Glauber dynamics of a lattice gas on the three-leg tube

Every site of the three-leg tube (each site has 2 leg bonds and 2 rung bonds) has a particle (●) or none (○). A configuration's weight has a factor 2 per leg bond with both ends occupied, 1/2 per rung bond with both ends occupied and 1/2 per particle. At rate 1 each site is redrawn given the rest. Bound the generator's least nonzero decay rate Δ, for all large periodic systems whose length is a multiple of 6 cells.

All bounds and ranges are rounded outwards (lower limits down, upper ones up). The percentage width comes from the printed bounds.

Dobrushin's bound. A one-site difference between two coupled copies heals at rate 1. It spreads to a neighbour no faster than its influence, the total variation by which it changes that neighbour's law. So Δ ≥ 1 − Σ influence. Throughout, outside neighbours are treated as independent, even if shared or adjacent, which only adds cases. A site's law, as one neighbour (the partner) changes, with one row for each value of its odds:
other neighbours | odds ●:○ without the partner | P(●) if the partner is ●, ○ | influence
leg bond:
leg ●, rung ●● | 1:4 | 1/3, 1/5 | 2/15
leg ●, rung ●○ | 1:2 | 1/2, 1/3 | 1/6
leg ●, rung ○○ | 1:1 | 2/3, 1/2 | 1/6
leg ○, rung ●● | 1:8 | 1/5, 1/9 | 4/45
rung bond:
leg ●●, rung ● | 1:1 | 1/3, 1/2 | 1/6
leg ●●, rung ○ | 2:1 | 1/2, 2/3 | 1/6
leg ●○, rung ● | 1:2 | 1/5, 1/3 | 2/15
leg ○○, rung ● | 1:4 | 1/9, 1/5 | 4/45
Here 1 − (2·1/6 + 2·1/6) gives Δ ≥ 1/3.

Pairs. Minus the generator is a sum H of projectors hₓ = 1 − (conditional average over site x), which commute unless adjacent, so H² ≥ H + Σ{h,h′} over bonds. Also {h,h′} ≥ −c(h + h′), with c the two sites' maximal correlation given the rest. The largest distinct values:
bond | their odds without each other | joint weights | c²
leg | 1:2, 1:2 | [[1,1], [1,2]] | 1²/(2·3·2·3) = 1/36
rung | 1:1, 1:1 | [[1,2], [2,2]] | 2²/(3·4·3·4) = 1/36
So the largest c on each bond equals the largest influence, and this gains nothing on Dobrushin.

The coefficient of h may depend on the other sites, which h leaves alone. An exact check shows {h,h′} + ah + a′h′ ≥ 0 with these a, listed by the site's odds without its partner, for partner ●, ○:
leg bond: 1:4 → 0.09, 0.17; 1:8 → 0.04, 0.15; 1:2 → 0.14, 0.19; 1:1 → 0.18, 0.2
rung bond: 1:1 → 0.22, 0.14; 2:1 → 0.2, 0.13; 1:2 → 0.21, 0.12; 1:4 → 0.16, 0.08
Over its bonds, a site's a add up, for example, to 2·0.09 + 2·0.22 = 0.62 amid leg ●●, rung ●●; 2·0.14 + 0.14 + 0.2 = 0.62 amid leg ●●, rung ●○; 0.09 + 0.19 + 0.22 + 0.12 = 0.62 amid leg ●○, rung ●○; 2·0.18 + 2·0.13 = 0.62 amid leg ●●, rung ○○; 0.14 + 0.2 + 2·0.14 = 0.62 amid leg ●○, rung ○○; 2·0.17 + 0.21 + 0.08 = 0.63 amid leg ○○, rung ●○; 2·0.19 + 2·0.12 = 0.62 amid leg ○○, rung ○○. The largest possible sum is 0.63, so Δ ≥ 0.37.

Clusters. A semidefinite program shares the products in H² among the bonds and the connected sets of k sites, so that each set's Σb{h,h′} + Σah is ≥ 0 for every boundary. Then Δ ≥ 1 − Σa, summed over the sets that contain a site.
k | shapes | boundary cases | Δ ≥ (each a constant) | Δ ≥ (each a depends on the neighbours) | unknowns in the latter | seconds
2 | 2 | 20 | 0.333 | 0.395 | 16 | 0.03
3 | 3 | 108 | 0.499 | 0.536 | 76 | 0.2
4 | 7 | 553 | 0.503 | 0.539 | 217 | 5
Without the positive products of non-neighbours, k = 4 gives 0.536.

Upper bound. Δ ≤ ⟨H²⟩/⟨H⟩ for any test function. Take Σεₓuₓ, with u = 1, 0 on ●, ○ and ε having phases in multiples of π/3 whose differences have mean cosine 1 on leg bonds and −1/2 on rung bonds (averaging over the pattern's symmetric images gives every such bond that mean). With dₓ = hₓuₓ, the ratio is 1 + 2Σ_bonds Re(ε*ε′)⟨dd′⟩/Σ_sites |ε|²⟨d²⟩. Each average lies between its extremes over all boundary conditions of a surrounding patch:
patch | ⟨d²⟩ | ⟨dd′⟩ leg | ⟨dd′⟩ rung | Δ ≤
8 sites (0.01 s) | 0.19 to 0.22 | −0.0346 to −0.0258 | 0.0255 to 0.0322 | 0.650
10 sites (0.01 s) | 0.198 to 0.214 | −0.0336 to −0.0277 | 0.0274 to 0.031 | 0.614
14 sites (0.02 s) | 0.203 to 0.21 | −0.0318 to −0.0299 | 0.0284 to 0.0297 | 0.580
20 sites (0.6 s) | 0.205 to 0.208 | −0.0312 to −0.0308 | 0.0289 to 0.0293 | 0.565
Per cell, the last is 1 + (−6·0.0308 − 3·0.0289)/(3·0.208). So 0.539 ≤ Δ ≤ 0.565, a width of 4.6% of the upper bound.